A spin-6 Bose gas with collision energies 0, 0, 1, 2, 5, 6, 7: bounds for all particle numbers

N bosons of spin f = 6 share one spatial mode, so each has 13 states. With n_F the number of pairs of total spin F = 0, 2, 4, 6, 8, 10, 12,
H = n₄ + 2 n₆ + 5 n₈ + 6 n₁₀ + 7 n₁₂.
Bound the ground-state energy E_N for every N, and the energy per pair e = lim 2E_N/N².

After allowing for any numerical error, bounds are rounded outwards (lower ones down, upper ones up), and the certificate's constant and x_F terms down. Gaps and percentages come from the printed numbers, and pair fractions are rounded to sum to 1.

The energy per pair is linear in the fractions x_F of pairs with each F, and any condensate bounds it from above. In one Zeeman state the x_F are squared Clebsch–Gordan coefficients, and the energies are about 7 for |6⟩, 6.522 for |5⟩, 6.072 for |4⟩, 5.139 for |3⟩, 4.612 for |2⟩, 4.257 for |1⟩ and 4.169 for |0⟩. The lowest has x = (1/13, 14/143, 252/2431, 400/3553, 350/2717, 15876/96577, 30492/96577). Among all superpositions of two Zeeman states, the following have the two lowest interior minima. The state √p |6⟩ + √(1 − p) |−6⟩ has at most 7 p² + 7 (1 − p)² + 0.91427 p(1 − p), which is at most 3.7286 at p = 1/2. The state √p |6⟩ + √(1 − p) |−5⟩ has at most 7 p² + (150/23) (1 − p)² + 2.31585 p(1 − p), which is at most 3.9543 at p = 0.479. A search over all 13 amplitudes finds nothing below the best of these, so e ≤ 3.7286, with x ≈ (0.07692, 0.24176, 0.14399, 0.03406, 0.00318, 0.00009, 0.50000).

For k = 1, …, 12, the rank-k multipole's square, N + 2 Σ R_k(F) n_F with the 6j symbol R_k(F) = 13{6 6 F; 6 6 k}, isn't negative. So G_k = Σ R_k(F) x_F ≥ −1/(N − 1), which tends to 0. Minimizing over the x_F under such conditions bounds e from below. Start from e ≥ 0 at x₀ = 1, and each time impose the violated one that gains most. Only the closest runners-up are named, and bounds come from the unrounded minima.
1. G₁ = (−42 x₀ − 39 x₂ − 32 x₄ − 21 x₆ − 6 x₈ + 13 x₁₀ + 36 x₁₂)/42 is −1 there. Imposing G₁ ≥ 0 gives e ≥ 3.6400, at x₂ = 12/25 and x₁₂ = 13/25. In its place, G₃ (which was −1.0) would give 0.9064, G₅ (which was −1.0) would give 0.1994 and G₇ (which was −1.0) would give no gain.
2. G₈ = (49742 x₀ − 23902 x₂ + 17461 x₄ − 16485 x₆ + 18657 x₈ + 6193 x₁₀ + 121 x₁₂)/49742 is −0.229 there. Imposing G₈ ≥ 0 gives e ≥ 3.6828, at x₀ ≈ 0.153, x₂ ≈ 0.321 and x₁₂ ≈ 0.526. In its place, G₁₀ (which was −0.17) would give 3.6749, G₃ (which was −0.082) would give 3.6724 and G₆ (which was −0.048) would give 3.6516.
3. G₃ = (−308 x₀ − 184 x₂ + 19 x₄ + 140 x₆ + 58 x₈ − 132 x₁₀ + 121 x₁₂)/308 is −0.138 there. Imposing G₃ ≥ 0 gives e ≥ 3.7192, at x₀ ≈ 0.0573, x₂ ≈ 0.2551, x₄ ≈ 0.1823 and x₁₂ ≈ 0.5053. In its place, G₁₁ (which was −0.15) would give 3.7130.
4. G₁₀ = (624036 x₀ − 222870 x₂ − 20976 x₄ + 254541 x₆ + 77694 x₈ + 4981 x₁₀ + 36 x₁₂)/624036 is −0.040 there. Imposing G₁₀ ≥ 0 gives e ≥ 3.7227, at x₀ ≈ 0.077, x₂ ≈ 0.243, x₄ ≈ 0.143, x₆ ≈ 0.036 and x₁₂ ≈ 0.501. In its place, G₆ (which was −0.0090) would give 3.7199.
All 12 now hold. As Σ x_F = 1,
x₄ + 2 x₆ + 5 x₈ + 6 x₁₀ + 7 x₁₂ ≥ 3.72266 + 3.6795 G₁ + 0.18315 G₈ + 0.31315 G₃ + 0.086749 G₁₀ + 1.66451 x₈ + 1.24915 x₁₀,
so for every N, 3.72266 N(N − 1) − 4.262549 N ≤ 2E_N ≤ 3.7286 N(N − 1). This certificate is rounded. The unrounded one, which isn't printed, proves the stronger 3.7227.

Unrounded, the best condensate has, for k ≤ 8, G₁ = 0, G₂ ≈ 0.63, G₃ = 0, G₄ ≈ 0.21, G₅ = 0, G₆ ≈ 0.034, G₇ = 0, G₈ ≈ 0.0024. With its energy rounded up to 3.7286, the excess of 0.00594 over 3.72266 comes from the certificate's terms (multiplier times value in the unrounded state), led by 1.66451·0.00318 for x₈ (89%) and 0.18315·0.00243 for G₈ (7%). The other 4% is rounding and smaller terms.

Any q of the bosons have at least the q-particle ground energy, so that energy per pair also bounds e. It can be taken for the plain H, or after subtracting the best multiples of the G_k.
q | levels | e ≥, plain | e ≥, with G_k | gap | time
2 | 7 | 0.0000 | 3.7227 | 0.66% | 1 ms
3 | 25 | 1.9999 | 3.7231 | 0.61% | 0.2 s
4 | 86 | 2.4096 | 3.7251 | 0.39% | 0.7 s
6 | 676 | 2.9365 | 3.7263 | 0.26% | 3 s
Gaps are shares of 421/91 − 3.7286, the gain over the mean pair energy. So 3.7263 ≤ e ≤ 3.7286, with the lower bound from the row q = 6, whose own certificate isn't printed. With the energy capped at that upper bound, the linear program proves that the optimal condensate has 0.072 ≤ x₀ and a spin per boson, √(42 G₁), of at most 0.26.

At finite N, the bounds on E_N are:
N | ≥ (same certificate) | ≥ (linear program at this N) | ≤ (diagonalization) | ≤ (condensate)
4 | 13.8 | 14.0 | 14.5 | 22.4
5 | 26.5 | 26.6 | 29.4 | 37.3
6 | 43.0 | 43.1 | 44.1 | 56.0
8 | 87.1 | 87.2 | 88.6 | 104.5
9 | 114.8 | 114.9 | 118.4 | 134.3